Completing the square for a linear-plus-quadratic potential in four dimensions

(a) A particle in four dimensions has H = −∇² + V with V = r²/4 + r/2 (ħ²/2m = 1). E₀ is its lowest energy with angular momentum ℓ = 1. Bound E₀ from below by factorizing H, and from above by a trial state.
(b) As in (a), with V = r²/4 + 2r.
(c) As in (a), with V = r²/4 + 4r.

Bounds are rounded outwards (lower ones down, upper ones up). Gaps, and the percentages by which bounds miss, come from the rounded numbers as printed.

(a) Writing ψ = rYf(r), with Y a spherical harmonic, makes f a radial function in 6 dimensions, with ∇²f = f″ + 5f′/r and weight r⁵.

For real W(r), integrating ‖f′ + Wf‖² by parts gives H = A†A + U, with A = d/dr + W and U = V + div W − W², where div W = W′ + 5W/r (it is enough to treat f that vanish near r = 0). As A†A ≥ 0, E₀ ≥ inf U, and a number lies under U if the difference can be written with no negative term.

With W = a, U = r²/4 + r/2 − a² + 5a/r, and inf U is largest near a = 1.24. For W = 1,
  div W = 5/r and W² = 1
  U = r²/4 + r/2 − 1 + 5/r
  r(U − 55/16) = r³/4 + r²/2 − 71r/16 + 5 = (1/4)r(r − 3/2)² + (5/4)(r − 2)² ≥ 0
so E₀ ≥ 55/16 = 3.4375.

With W = br + a, U = (1/4 − b²)r² + (1/2 − 2ab)r + 6b − a² + 5a/r, and inf U is largest near a = 0.225 and b = 0.500. For W = r/2 + 1/4,
  div W = 3 + 5/(4r) and W² = r²/4 + r/4 + 1/16
  U = r/4 + 47/16 + 5/(4r)
  r(U − 81/20) = r²/4 − 89r/80 + 5/4 = (1/4)(r − 89/40)² + 79/6400 ≥ 0
so E₀ ≥ 81/20 = 4.05.

Upper bound. The mean energy of any trial state is at least E₀. The state f = e^(−a²r²/2) has ⟨rⁿ⁺²⟩/⟨rⁿ⟩ = (n + 6)/(2a²) and ⟨r⟩ = 15√π/(16a), and kinetic energy 3a². So ⟨H⟩ = 3a² + 3/(4a²) + 15√π/(32a), which has a minimum near a = 0.773, and a = 23/30 gives E₀ ≤ 529/300 + 675/529 + 225√π/368 < 4.1231.

So 4.0500 ≤ E₀ ≤ 4.1231, a gap of 1.8% of the height above the bottom of the well. Numerically (uncertified) E₀ ≈ 4.12184. On the same scale the lower bounds 3.4375 and 4.0500 miss it by 17% and 1.7%, and the upper by 0.031%. In the numerical state, and for the last W, ⟨A†A⟩ makes up 4% of E₀ − 81/20 and ⟨U − 81/20⟩ the other 96%.

(b) With W = a, U = r²/4 + 2r − a² + 5a/r, and inf U is largest near a = 1.52. For W = 3/2,
  div W = 15/(2r) and W² = 9/4
  U = r²/4 + 2r − 9/4 + 15/(2r)
  r(U − 25/4) = r³/4 + 2r² − 17r/2 + 15/2 = (r − 3/2)²(r/4 + 95/96) + (169/96)(r − 45/26)² ≥ 0
so E₀ ≥ 25/4 = 6.25.

With W = br + a, U = (1/4 − b²)r² + (2 − 2ab)r + 6b − a² + 5a/r, and inf U is largest near a = 0.701 and b = 0.500. For W = r/2 + 3/4,
  div W = 3 + 15/(4r) and W² = r²/4 + 3r/4 + 9/16
  U = 5r/4 + 39/16 + 15/(4r)
  r(U − 27/4) = 5r²/4 − 69r/16 + 15/4 = (5/4)(r − 69/40)² + 39/1280 ≥ 0
so E₀ ≥ 27/4 = 6.75.

Upper bound. The state f = e^(−a²r²/2) has ⟨rⁿ⁺²⟩/⟨rⁿ⟩ = (n + 6)/(2a²) and ⟨r⟩ = 15√π/(16a), and kinetic energy 3a². So ⟨H⟩ = 3a² + 3/(4a²) + 15√π/(8a), which has a minimum near a = 0.936, and a = 15/16 gives E₀ ≤ 675/256 + 64/75 + 2√π < 7.035.

So 6.750 ≤ E₀ ≤ 7.035, a gap of 4.1% of the height above the bottom of the well. Numerically (uncertified) E₀ ≈ 7.0292. On the same scale the lower bounds 6.250 and 6.750 miss it by 11% and 4.0%, and the upper by 0.083%. In the numerical state, and for the last W, ⟨A†A⟩ makes up 8% of E₀ − 27/4 and ⟨U − 27/4⟩ the other 92%.

(c) With W = a, U = r²/4 + 4r − a² + 5a/r, and inf U is largest near a = 1.80. For W = 2,
  div W = 10/r and W² = 4
  U = r²/4 + 4r − 4 + 10/r
  r(U − 55/6) = r³/4 + 4r² − 79r/6 + 10 = (r − 3/2)²(r/4 + 15/4) + (r − 5/4)² + r/48 ≥ 0
so E₀ ≥ 55/6 > 9.166.

With W = br + a, U = (1/4 − b²)r² + (4 − 2ab)r + 6b − a² + 5a/r, and inf U is largest near a = 1.11 and b = 0.500. For W = r/2 + 1,
  div W = 3 + 5/r and W² = r²/4 + r + 1
  U = 3r + 2 + 5/r
  r(U − 146/15) = 3r² − 116r/15 + 5 = 3(r − 58/45)² + 11/675 ≥ 0
so E₀ ≥ 146/15 > 9.733.

Upper bound. The state f = e^(−a²r²/2) has ⟨rⁿ⁺²⟩/⟨rⁿ⟩ = (n + 6)/(2a²) and ⟨r⟩ = 15√π/(16a), and kinetic energy 3a². So ⟨H⟩ = 3a² + 3/(4a²) + 15√π/(4a), which has a minimum near a = 1.10, and a = 9/8 gives E₀ ≤ 243/64 + 16/27 + 10√π/3 < 10.298.

So 9.733 ≤ E₀ ≤ 10.298, a gap of 5.5% of the height above the bottom of the well. Numerically (uncertified) E₀ ≈ 10.2801. On the same scale the lower bounds 9.166 and 9.733 miss it by 11% and 5.3%, and the upper by 0.17%. In the numerical state, and for the last W, ⟨A†A⟩ makes up 11% of E₀ − 146/15 and ⟨U − 146/15⟩ the other 89%.